Local energies of the spin-1 Heisenberg two-leg ladder with single-ion anisotropy

Each cell n ∈ ℤ has spins aₙ and bₙ of length 1 (ħ = 1), and

H = Σₙ [−aₙ·aₙ₊₁ − bₙ·bₙ₊₁ + 0.5 aₙ·bₙ + 2 [(aᶻₙ)² + (bᶻₙ)²]].

Bound the ground-state energy per cell, e, by Barta's inequality with Jastrow functions.

Bounds are rounded outwards (lower ones down, upper ones and ⟨H⟩ up), but values after ≈ are rounded to the nearest. Gaps come from the printed bounds.

Turning every aₙ by π about z leaves no positive off-diagonal element. The ground state is then nonnegative, so for any ψ > 0, e is an average of the local energy Hψ/ψ per cell over configurations, and at least its minimum. For spins of length s and z component m, put ψ = φ Π √binomial(2s, s + m). A step from m to m ± 1 then contributes s ∓ m in place of a square root. A pattern lists the sites in the order a₁, b₁, a₂, … and repeats. In patterns, +, 0 and − are m = 1, 0 and −1.

For φ = 1 the local energy is 2.5 on ++, −0.5 on +0, 0.5 on +−, −2.5 on 00, −1.5 on +000 and −1 on +−00, and a search of all patterns finds nothing lower than −2.5.

For φ = Πₙ u^((aᶻₙ)² + (bᶻₙ)²), lowering aᶻₙ and raising aᶻₙ₊₁ multiplies φ by u^(−2aᶻₙ + 2aᶻₙ₊₁ + 2); lowering bᶻₙ and raising bᶻₙ₊₁, by u^(−2bᶻₙ + 2bᶻₙ₊₁ + 2); lowering aᶻₙ and raising bᶻₙ, by u^(−2aᶻₙ + 2bᶻₙ + 2) (with the values before the move).

pattern | local energy | at u = 5/6
++ | 2.5 | 2.5000
+0 | 0.5 − u² | −0.1944
+− | 1.5 − u⁻² | 0.0600
00 | −2.5u² | −1.7361
+−00 | −0.25 − 0.5u⁻² − 0.25u² | −1.1436
+−−+ | 5.5 − 5u⁻² | −1.7000

Each piece of the local energy depends on at most three consecutive spins, so a configuration is a path through overlapping words, and the lowest is a cycle. The table shows a few, including the lowest from a search of them all, the pattern 00, so e ≥ −125/72 ≈ −1.7361.

A matrix-product state of bond dimension 32 gives e ≤ −1.062. Each row below optimizes one factor for every product of z components of its type and of even degree. Distances count places in the order above. The factors printed above were simplified, so a row of the same type can do better. A gap is the distance to −1.062 as a fraction of that bound's depth below the infinite-temperature energy of 8/3.

products | factors | e ≥ | gap | some lowest patterns | ⟨H⟩ in ψ | time
one site | 2 | −1.730 | 18% | 00, +−−+ | −0.781 | 0.01 s
pairs, distance ≤ 1 | 4 | −1.504 | 12% | 00, ++−−, +−−+ | −0.846 | 0.02 s
pairs, distance ≤ 2 | 6 | −1.393 | 8.9% | 00, ++−−, +−−+ | −0.928 | 0.04 s
pairs, distance ≤ 3 | 8 | −1.369 | 8.2% | 00, ++−−, +++−−− | −0.944 | 0.5 s
degree ≤ 4, distance ≤ 1 | 6 | −1.481 | 11% | 00, ++−−, +0−0 | −0.852 | 0.04 s
degree ≤ 4, distance ≤ 2 | 16 | −1.261 | 5.3% | 00, ++−−00, +000−0 | −0.949 | 0.2 s

So local energies and that state give −1.261 ≤ e ≤ −1.062. The lower bound comes from the optimized factors of the row “degree ≤ 4, distance ≤ 2”, by a separate certificate that is not printed. For comparison, locally translation-invariant density matrices on six spins give e ≥ −1.185 (1 s), a gap of 0.123, which is 1.6 times narrower than the 0.199 of local energies. Altogether, with those density matrices, −1.185 ≤ e ≤ −1.062.